Levels of a harmonic trap with a Gaussian dimple, bounded by its classical partition function

In the continuum in three dimensions, H = −½∇² + V(r) (ħ = 1, unit mass), with V(r) = r²/2 − 20e^(−2r²). Bound the lowest level E for ℓ = 0, 1, 2, 5, 6, 9 and 10, from integrals of the Boltzmann factor e^(−tV). Errors, in brackets, are relative to the kinetic energy.

Bounds are rounded outwards (lower ones down, upper ones up). Errors come from the printed numbers, unless stated otherwise.

Dividing out r^ℓ makes each of these levels a ground state in D = 3 + 2ℓ dimensions. There the classical partition function is Z = cJ/(0.5t)^(D/2), with J = ∫r^(D−1) e^(−tV) dr and c = 2^(1−D)/Γ(D/2). Golden–Thompson gives e^(−tE) ≤ Z for every t (Symanzik's bound). One can instead bound the kinetic energy by the density's entropy (log-Sobolev), and then use Gibbs' variational principle. That raises the bound to E ≥ (D ln(e/2) − ln Z)/t, which is exact for an oscillator. For comparison, Hardy's inequality gives E ≥ min[V + 0.125(D − 2)²/r²]. From above, ψ = e^(−tV/2) has the energy ⟨V⟩ + 0.125t²⟨V′²⟩, where V′ = r + 80r e^(−2r²). Integrals are enclosed in interval arithmetic, and errors are measured from the middle of a validated node count's interval.

For ℓ = 0, D = 3, c = 1/(2√π) and −8.440 < E < −8.439, with a kinetic energy near 4.76.
- Hardy's inequality gives the minimum of V + 0.125/r², at r ≈ 0.24, so E ≥ −15.63 (151%).
- Symanzik, at t = 0.45: J ≈ 64.64 and ln Z ≈ 5.141, so E ≥ −11.43 (63%).
- Log-Sobolev, at t = 0.41: J ≈ 37.12, so tE is at least about 0.921 − 4.726, and E ≥ −9.29 (18%). Numerically, Gibbs' step causes 78% of the unrounded error.
- The trial state, at t = 0.43: ⟨V⟩ ≈ −13.900 and ⟨V′²⟩ ≈ 347.89, so E ≤ −5.85 (54%).

The log-Sobolev bound in the other sectors:
ℓ | c | t | J | ln Z | lower
1 | 1/(12√π) | 0.57 | 54.69 | 4.083 | −4.48 (36%)
2 | 1/(120√π) | 0.75 | 123.4 | 2.888 | −0.99 (63%)
5 | 1/(665280√π) | 1.3 | 2990 | −3.177 | 5.51 (30%)
6 | 1/(17297280√π) | 1.5 | 9749 | −5.896 | 6.99 (13%)
9 | 1/(670442572800√π) | 1.97 | 670000 | −14.22984 | 10.4942 (0.11%)
10 | 1/(28158588057600√π) | 2 | 5952286 | −15.941953 | 11.49978 (0.0027%)

The other two lower bounds, the trial state's upper bound, and the true level with its uncertified kinetic energy:
ℓ | Hardy | Symanzik | trial state | E between | ⟨T⟩
1 | −7.69 (88%) | −7.10 (78%) | 3.59 (96%) | −2.290 and −2.289 | 6.14
2 | −0.99 (63%) | −3.82 (119%) | 6.65 (91%) | 2.116 and 2.117 | 4.97
5 | 5.49 (30%) | 2.44 (123%) | 8.11 (49%) | 6.482 and 6.483 | 3.29
6 | 6.49 (27%) | 3.93 (95%) | 8.57 (29%) | 7.494 and 7.495 | 3.76
9 | 9.49 (19%) | 7.37 (60%) | 10.63 (2.5%) | 10.49980 and 10.49981 | 5.25
10 | 10.49 (18%) | 8.29 (56%) | 11.527 (0.47%) | 11.499934 and 11.499935 | 5.75

Hardy beats Symanzik for ℓ = 2, 5, 6, 9 and 10, but never beats log-Sobolev here.